Weighted clusters for the spin-1 Heisenberg model on the kagome lattice

Spins 1 sit on the infinite kagome lattice (3.6.3.6). Its 2D cell has three sites (A1 to A3), and A2(0,1) is A2 shifted by (0,1) cells. Each cell's six bonds are equivalent, with J = 1: A1–A2, A1–A2(0,1), A1–A3, A1–A3(−1,1), A2–A3, A2–A3(−1,0).
H = Σ J Sᵢ·Sⱼ counts each bond once, with ħ = 1. Bound the ground-state energy per site, e.

Bounds are rounded outwards (lower ones down, upper ones up), and a tiny safety margin can shift even round values. Unless stated otherwise, gaps and percentages come from the printed numbers.

Let c be the mean of ⟨S·S⟩ over the bonds. Then e = 2c. Adding angular momenta shows 3c ≥ −3 on a triangle (A1, A2, A3). Multiplying by 2/3 gives e ≥ −2.0000.

Any state bounds e from above. These repeat a unit along the given cell vectors, perhaps with commuting or disjoint gates on top, so that interval arithmetic can evaluate them on the infinite lattice.
optimized unit | repeated by | e ≤
three unentangled spins | (1,0) (0,1) | −1 + 10⁻⁶
three spins with 6 commuting gates exp(−iθSᶻSᶻ), one a bond, in local axes | (1,0) (0,1) | −1.2568
two 9-site clusters | (3,−3) (1,1) | −1.2451
one 9-site cluster joined by two 3-site gates | (1,1) (1,−2) | −1.3470

For Anderson's cluster bound, spread one cell's total coupling, 6 for c, over the matching terms in a cluster, to make an operator W. Averaged over its symmetry copies, ⟨W⟩ = 3e in the ground state, so e ≥ λ/3 for its lowest eigenvalue λ. The weights can be tuned, and other terms added with weights that cancel over equivalent places, since neither changes that average. These are six of 33 clusters tried with tuned weights, each the best trade-off of bound and simplicity in its size range, except III, picked as a weaker contrast:
I, A1 with three of its four neighbours: A1, A2, A3, A2(0,1)
II, A1 with its four neighbours: A1, A2, A3, A2(0,1), A3(−1,1)
III, a hexagon: A1, A3, A2(1,0), A1(1,0), A3(0,1), A2(0,1)
IV, a triangle with four of its six neighbours: A1, A2, A3, A1(1,−1), A3(−1,1), A2(1,0), A2(0,1)
V, A1 with its four neighbours and three further sites: A1, A2, A3, A2(0,1), A3(−1,1), A2(−1,1), A1(−1,1), A2(1,0)
VI, A1 with its four neighbours and four further sites: A1, A2, A3, A2(0,1), A3(−1,1), A2(−1,1), A1(−1,1), A3(−1,0), A1(0,−1)

The table has certified lower bounds on e, with the number of free weights in brackets. The gap is from a row's best bound to the best trial state's energy, relative to that energy's magnitude, 1.3470.
cluster | sites | bonds | equal weights | tuned weights | added pair terms | added four-site terms | gap | seconds
I | 4 | 4 | −2.0001 | −1.8739 (3) | −1.6955 (6) | none free | 26% | <0.1
II | 5 | 6 | −1.6667 | −1.6001 (1) | −1.5348 (2) | none free | 14% | 0.2
III | 6 | 6 | −2.8725 | none free | none free | none free | 113% | <0.1
IV | 7 | 9 | −1.6569 | −1.5597 (4) | −1.5271 (12) | −1.5225 (21) | 13% | 0.6
V | 8 | 10 | −1.7528 | −1.5590 (9) | −1.5212 (40) | −1.5140 (139) | 12% | 14
VI | 9 | 12 | −1.6273 | −1.5396 (5) | −1.5014 (26) | not run | 11% | 4
On VI, tuned weights close 31% of the gap from −1.6273 and added pair terms 14%. The 5 sites of II beat the 6 of III by 1.3377.

Number the sites of VI from 1 to 9. Each row's terms share its weight evenly.
for | terms | equal weight | mean in a ground state of that W | tuned weight
c | 1–2, 1–5 | 1 | −0.132 | 1.77
c | 1–3, 1–4 | 1 | −1.266 | 1.44
c | 2–3, 4–5 | 1 | −0.742 | 1.26
c | 2–8, 5–6 | 1 | −0.871 | 0.62
c | 2–9, 5–7 | 1 | −0.871 | 0.63
c | 6–7, 8–9 | 1 | −1.000 | 0.28
Equal weights let c be −1.266 on 1–3 but −0.132 on the equivalent 1–2. Tuning gives these two terms the weights 0.72 and 0.89, and both means become −0.770 in a mixture of the tuned W's lowest states. For total Sᶻ = 0, 1, 2, 3, 4, W's lowest levels are −4.6195, −4.6138, −4.5992, −4.5947, −4.5480, and no other sector goes below the least of them. With these rounded weights, interval Cholesky factorization proves W ≥ −4.6195, so e ≥ −1.5399. The table's −1.5396 comes from a separate certificate, with the weights tuned to seven decimals.

That optimum still tells apart operators that the lattice makes equivalent. Added terms equalize the sets (a), (b) and (c) in turn, each the best of up to four tried, using nine of the 21 further free weights.
set | added terms | mean just before its turn | weight
(a) | (S·S)² on 1–2, 1–5 | 1.570 | 0.225
(a) | (S·S)² on 1–3, 1–4 | 1.412 | −0.136
(a) | (S·S)² on 2–3, 4–5 | 1.346 | −0.152
(a) | (S·S)² on 2–8, 5–6 | 1.493 | 0.098
(a) | (S·S)² on 2–9, 5–7 | 1.493 | 0.127
(a) | (S·S)² on 6–7, 8–9 | 1.000 | −0.162
(b) | S·S on 2–7, 5–9 | 0.154 | 0.018
(b) | S·S on 3–6, 4–8 | −0.536 | −0.016
(b) | S·S on 6–9, 7–8 | 0.191 | −0.002
(c) | S·S on 1–7, 1–9 | 0.411 | −0.047
(c) | S·S on 2–4, 3–5 | 0.420 | 0.004
(c) | S·S on 3–8, 4–6 | 0.514 | 0.043
The six earlier weights are now 1.762, 1.146, 1.142, 0.836, 0.828, 0.286. With this rounding, W ≥ −4.5074, so e ≥ −1.5025, a gain of 0.0374. With unrounded weights, the three steps bring 90.7%, 6.7% and 2.6% of the gain. The table's −1.5014 comes from a separate certificate, with all 26 free weights tuned to seven decimals.

The best lower bound is the table's entry for VI with added pair terms, whose certificate isn't printed. So −1.5014 ≤ e ≤ −1.3470, which is 0.3470 to 0.5014 below the unentangled state's −1. Diagonalizing 12 sites with periods (2,−2) (1,1) gives an uncertified −1.4684.